Weighted clusters for the spin-1/2 Heisenberg model in a field on the pendant-spin NbO net, J = (1, 1), h = 0.6

Spins 1/2 sit on the infinite NbO net with one extra site hanging from every site. Its 3D cell has six sites (A1 to A3, B1 to B3), and A2(−1,−1,0) is A2 shifted by (−1,−1,0) cells. Each cell's nine bonds form two symmetry classes:
class 1, J₁ = 1: A1–A2, A1–A2(−1,−1,0), A1–A3(−1,0,0), A1–A3(0,0,1), A2–A3, A2–A3(0,1,1) (making a connected net)
class 2, J₂ = 1: A1–B1, A2–B2, A3–B3 (to the pendant sites, making dimers)
H = Σ J Sᵢ·Sⱼ − h Σ Sᶻᵢ counts each bond once, with h = 0.6 and ħ = 1. Bound the ground-state energy per site, e.

Bounds are rounded outwards (lower ones down, upper ones up), and the levels in the term-by-term sum down. Unless stated otherwise, gaps and percentages come from the printed numbers.

Let c₁, c₂ be the means of ⟨S·S⟩ over each class and m(A), m(B) those of ⟨Sᶻ⟩ over each letter's sites. Then e = c₁ + 0.5 c₂ − 0.3 m(A) − 0.3 m(B). Let each bond take the field 0.12 |J| from an A site and 0.6 |J| from a B site. One bond splits by its total Sᶻ, with levels −0.75, 0.25, 0.13, 0.37 in class 1; −0.25 ± √0.3076, −0.11, 0.61 in class 2. Term by term, e ≥ −0.75 − (1/2) × 0.8047 > −1.1524.

Any state bounds e from above. These repeat a unit along the given cell vectors, perhaps with commuting or disjoint gates on top, so that interval arithmetic can evaluate them on the infinite lattice.
optimized unit | repeated by | e ≤
twelve unentangled spins | (1,1,0) (1,0,1) (0,1,1) | −0.4466
twelve spins with 18 commuting gates exp(−iθSᶻSᶻ), one a bond, in local axes | (1,1,0) (1,0,1) (0,1,1) | −0.5361
two 12-site clusters | (1,1,2) (1,−1,0) (0,1,−1) | −0.5148
two 12-site clusters joined by four 4-site gates | (1,1,2) (1,−1,0) (0,1,−1) | −0.5336

For Anderson's cluster bound, spread one cell's total couplings, 6 for c₁, 3 for c₂, −1.8 for m(A) and −1.8 for m(B), over the matching terms in a cluster, to make an operator W. Averaged over its symmetry copies, ⟨W⟩ = 6e in the ground state, so e ≥ λ/6 for its lowest eigenvalue λ. The weights can be tuned, and other terms added with weights that cancel over equivalent places, since neither changes that average. These are six of 39 clusters tried with tuned weights, each the best trade-off of bound and simplicity in its size range, except V, picked as a weaker contrast:
I, A1 with four of its five neighbours: A1, A2(−1,−1,0), A3(−1,0,0), A3(0,0,1), B1
II, A1 with its five neighbours and one further site: A1, A2(−1,−1,0), A2, A3(−1,0,0), A3(0,0,1), B1, B2(−1,−1,0)
III, a class-2 bond with its four neighbours and three further sites: A1, B1, A2(−1,−1,0), A2, A3(−1,0,0), A3(0,0,1), B2(−1,−1,0), B3(−1,0,0), B3(0,0,1)
IV, a class-1 bond with its eight neighbours and two further sites: A1, A2, B1, B2, A1(1,1,0), A2(−1,−1,0), B1(1,1,0), B2(−1,−1,0), A3, A3(−1,0,0), A3(0,0,1), A3(0,1,1)
V, a class-1 octagon with four of its 24 neighbours: A1, A2, A1(1,1,0), A3(0,1,0), A1(0,1,−1), A2(−1,0,−1), A1(−1,0,−1), A3(−1,0,0), B1, B1(1,1,0), B1(−1,0,−1), B1(0,1,−1)
VI, a class-1 bond with its eight neighbours and four further sites: A1, A2, B1, B2, A1(1,1,0), A2(−1,−1,0), A3, A3(−1,0,0), A3(0,0,1), A3(0,1,1), B3, B3(−1,0,0), B3(0,0,1), B3(0,1,1)

The table has certified lower bounds on e, with the number of free weights in brackets. The gap is from a row's best bound to the best trial state's energy, relative to that energy's magnitude, 0.5361.
cluster | sites | bonds by class | equal weights | tuned weights | added pair terms | added three-site terms | gap | seconds
I | 5 | 3+1 | −0.7786 | −0.6332 (3) | −0.6332 (7) | −0.6332 (13) | 18% | 0.1
II | 7 | 4+2 | −0.7113 | −0.5976 (7) | −0.5873 (23) | −0.5826 (64) | 8.7% | 0.7
III | 9 | 4+4 | −0.6362 | −0.5947 (9) | −0.5833 (37) | −0.5779 (151) | 7.8% | 4
IV | 12 | 7+4 | −0.6682 | −0.5862 (6) | −0.5756 (28) | −0.5735 (111) | 7.0% | 19
V | 12 | 8+4 | −0.7352 | −0.6593 (1) | none free | none free | 23% | 2
VI | 14 | 7+6 | −0.6305 | −0.5844 (6) | −0.5727 (30) | not run | 6.8% | 15
On VI, tuned weights close 49% of the gap from −0.6305 and added pair terms 12%. The 9 sites of III beat the 12 of V by 0.0814.

Number the sites of IV from 1 to 12. Each row's terms share its weight evenly.
for | terms | equal weight | mean in a ground state of that W | tuned weight
c₁ | 1–2 | 6/7 | −0.114 | 1.62
c₁ | 1–6, 2–5 | 12/7 | −0.206 | 1.57
c₁ | 1–10, 1–11, 2–9, 2–12 | 24/7 | −0.417 | 2.81
c₂ | 1–3, 2–4 | 1.5 | −0.296 | 2.7
c₂ | 5–7, 6–8 | 1.5 | −0.673 | 0.3
m(A) | 1, 2 | −0.45 | −0.157 | −1.56
m(A) | 5, 6 | −0.45 | −0.028 | −0.19
m(A) | 9, 10, 11, 12 | −0.9 | 0.343 | −0.05
m(B) | 3, 4 | −0.9 | 0.432 | −1.58
m(B) | 7, 8 | −0.9 | 0.067 | −0.22
Equal weights let c₁ be −0.417 on 1–10 but −0.114 on the equivalent 1–2. Tuning gives these two terms the weights 0.70 and 1.6, and both means become −0.333 in a mixture of the tuned W's lowest states. For total Sᶻ = 0, 1, 2, 3, 4, W's lowest levels are −3.4480, −3.5167, −3.5171, −3.4444, −3.2811, and no other sector goes below the least of them. With these rounded weights, interval Cholesky factorization proves W ≥ −3.5171, so e ≥ −0.5862.

That optimum still tells apart operators that the lattice makes equivalent. Added terms equalize the sets (a), (b) and (c) in turn, each the best of up to four tried, using five of the 22 further free weights.
set | added terms | mean just before its turn | weight
(a) | SˣSˣ + SʸSʸ on 1–4, 2–3 | 0.141 | −0.56
(a) | SˣSˣ + SʸSʸ on 1–8, 2–7 | 0.130 | −0.76
(a) | SˣSˣ + SʸSʸ on 3–6, 4–5 | 0.178 | 0.36
(a) | SˣSˣ + SʸSʸ on 3–10, 3–11, 4–9, 4–12 | 0.186 | 0.96
(b) | Sᶻ₁Sᶻ₇, Sᶻ₂Sᶻ₈ | 0.0001 | 0.6
(b) | Sᶻ₃Sᶻ₅, Sᶻ₄Sᶻ₆ | −0.028 | −0.6
(c) | SˣSˣ + SʸSʸ on 1–9, 1–12, 2–10, 2–11 | 0.194 | −0.37
(c) | SˣSˣ + SʸSʸ on 5–9, 5–12, 6–10, 6–11 | 0.222 | 0.37
The ten earlier weights are now 1.55, 1.55, 2.9, 2.7, 0.3, −1.73, 0.02, −0.09, −1.27, −0.53. With this rounding, W ≥ −3.4747, so e ≥ −0.5792, a gain of 0.007. With unrounded weights, the three steps bring 69.7%, 18.5% and 11.8% of the gain. The table's −0.5756 comes from a separate certificate, with all 28 free weights tuned to seven decimals.

The best lower bound is the table's entry for VI with added pair terms, whose certificate isn't printed. So −0.5727 ≤ e ≤ −0.5361, which is 0.0895 to 0.1261 below the unentangled state's −0.4466.
uncertified mean | optimum of cluster VI | best trial state | difference × coefficient in e
c₁ | −0.3257 | −0.2904 | 0.0353
c₂ | −0.2905 | −0.2925 | −0.0010
m(A) | 0.0060 | 0.0107 | −0.0014
m(B) | 0.3328 | 0.3209 | 0.0036
The last column adds up to 0.0365, which differs from cluster VI's gap of 0.0366 owing to rounding.

Retuning cluster IV, without added terms, at other values of h gives these bounds, beside its uncertified means:
h | e ≥ | c₁ | c₂ | m(A) | m(B)
0 | −0.5387 | −0.30 | −0.48 | 0.00 | 0.00
0.2 | −0.5416 | −0.30 | −0.46 | −0.001 | 0.08
0.4 | −0.5582 | −0.32 | −0.38 | 0.01 | 0.24
0.8 | −0.6251 | −0.34 | −0.22 | 0.03 | 0.40
1 | −0.6706 | −0.35 | −0.18 | 0.04 | 0.43
1.4 | −0.7688 | −0.35 | −0.11 | 0.07 | 0.46
Used as a trial state at another h, the original ground state has energy e + (−0.5 m(A) − 0.5 m(B))(h − 0.6), which can't be below that row's bound. Since e ≤ −0.5361, h = 1.4 gives 0.5 m(A) + 0.5 m(B) ≤ (−0.7688 + 0.5361)/(−0.8) ≤ 0.291 and h = 0 gives 0.5 m(A) + 0.5 m(B) ≥ (−0.5387 + 0.5361)/0.6 ≥ −0.005.